Quenched free energy of a disordered directed polymer on three lanes

A directed path runs along three lanes, and at each step stays, with weight x, or moves to an adjacent lane. It then gains the weight u, v or w of the lane it is in. Steps are independently of type A with u = 4 or B with u = 3, equally likely, and x = 4, v = 1 and w = 2 throughout. Bound γ = lim ⟨ln Z⟩/N = −βf per step.

Bounds are rounded outwards (lower ones down, upper ones up), as are the least and greatest ratios below. Gaps come from the printed numbers.

The state is the lane. From the old state (row) to the new (column), the transfer matrices are A = [16 1 0; 4 4 2; 0 1 8] and B = [12 1 0; 3 4 2; 0 1 8].

By Jensen, averaging Z itself bounds γ from above: (1/2)A + (1/2)B = [28 2 0; 7 8 4; 0 2 16]/2 has the characteristic polynomial 2λ³ − 52λ² + 389λ − 784 and top eigenvalue 14.3488, so γ ≤ 2.6637. Multiplying each type's matrix by some c > 0 only adds ⟨ln c⟩ to γ, but can improve this annealed bound (Morita). Annealing shifts the types' frequencies to 0.569 and 0.431, and c = (3, 4) counters that. It gives [96 7 0; 24 28 14; 0 7 56]/2, with eigenvalue 49.2324, and subtracting (1/2) ln 3 + (1/2) ln 4 leaves γ ≤ 2.6541. Such weights on runs of 2, 3 and 4 steps give 2.65409, 2.65409 and 2.65409. From below, ln Z is convex in the entries' logarithms, so each entry may be replaced by its geometric mean: [13.8564 1 0; 3.46410 4 2; 0 1 8] has eigenvalue 14.2069, and γ ≥ 2.6537.

End the product of matrices with the column e = (4, 3, 1), which doesn't change γ. A step M after the k steps W multiplies Z by a weighted mean of the ratios of WMe's components to We's, whatever came earlier. So the mean logarithms of the least and greatest ratio bound γ.
k = 0: Ae = (67, 30, 11): 10 to 67/4; Be = (51, 26, 11): 26/3 to 51/4. So (1/2) ln 10 + (1/2) ln(26/3) ≤ γ ≤ (1/2) ln(67/4) + (1/2) ln(51/4), or 2.231 ≤ γ ≤ 2.682.
k = 1: AAe = (1102, 410, 118): 118/11 to 1102/67; ABe = (842, 330, 114): 114/11 to 842/67; BAe = (834, 343, 118): 118/11 to 278/17; BBe = (638, 279, 114): 114/11 to 638/51. So (1/2) ln(118/11) + (1/2) ln(114/11) ≤ γ ≤ (1/4) ln(1102/67) + (1/4) ln(842/67) + (1/4) ln(278/17) + (1/4) ln(638/51), or 2.355 ≤ γ ≤ 2.664.
k = 2: AAAe = (18042, 6284, 1354): 677/59 to 16.373; AABe = (13802, 4916, 1242): 621/59 to 12.525; ABAe = (13687, 4944, 1287): 429/38 to 16.256; ABBe = (10487, 3896, 1191): 397/38 to 12.455; BAAe = (13634, 5182, 1354): 677/59 to 16.348; BABe = (10434, 4074, 1242): 621/59 to 12.511; BBAe = (10351, 4110, 1287): 429/38 to 941/58; BBBe = (7935, 3258, 1191): 397/38 to 12.438. The unrounded ratios give 2.391 ≤ γ ≤ 2.658.
k = 3: AAAAe = (294956, 100012, 17116): 12.641 to 16.349; AAABe = (225748, 77356, 14852): 10.968 to 12.513; AABAe = (223936, 77098, 15240): 12.270 to 16.225; AABBe = (171688, 59914, 13424): 10.808 to 12.440; ABAAe = (223326, 77972, 16014): 12.442 to 16.317; ABABe = (171018, 60516, 14010): 10.885 to 12.495; ABBAe = (169726, 60418, 14406): 12.095 to 16.185; ABBBe = (130218, 47154, 12786): 10.735 to 12.418; BAAAe = (222788, 81970, 17116): 12.641 to 16.341; BAABe = (170540, 63554, 14852): 10.968 to 12.509; BABAe = (169188, 63411, 15240): 12.270 to 16.216; BABBe = (129740, 49427, 13424): 10.808 to 12.435; BBAAe = (168790, 64338, 16014): 12.442 to 16.307; BBABe = (129282, 50082, 14010): 10.885 to 12.490; BBBAe = (128322, 50067, 14406): 12.095 to 16.172; BBBBe = (98478, 39219, 12786): 10.735 to 12.411. The unrounded ratios give 2.449 ≤ γ ≤ 2.656.

Gaps are relative to the plain annealed bound's excess over the last row's midpoint, 0.0097.
k | sequences | γ ≥ | γ ≤ | gap | time
3 | 16 | 2.449 | 2.656 | 2134% | <0.01 s
4 | 32 | 2.507 | 2.656 | 1536% | <0.01 s
5 | 64 | 2.555 | 2.655 | 1031% | <0.01 s
6 | 128 | 2.590 | 2.655 | 670% | <0.01 s
7 | 256 | 2.613 | 2.655 | 433% | <0.01 s
8 | 512 | 2.629 | 2.655 | 268% | <0.01 s
10 | 2,048 | 2.6450 | 2.6542 | 95% | <0.01 s
12 | 8,192 | 2.6508 | 2.6542 | 35% | 0.04 s
14 | 32,768 | 2.6529 | 2.6541 | 12% | 0.2 s
16 | 131,072 | 2.65366 | 2.65409 | 4.4% | 0.8 s
18 | 524,288 | 2.65393 | 2.65409 | 1.6% | 3 s

The periodic chain AB = [195 20 2; 60 22 24; 3 12 66] grows at 2.6539 per step, below γ. Long pure stretches, with eigenvalues 16.3308 and 12.3787, give 2.6545, above γ.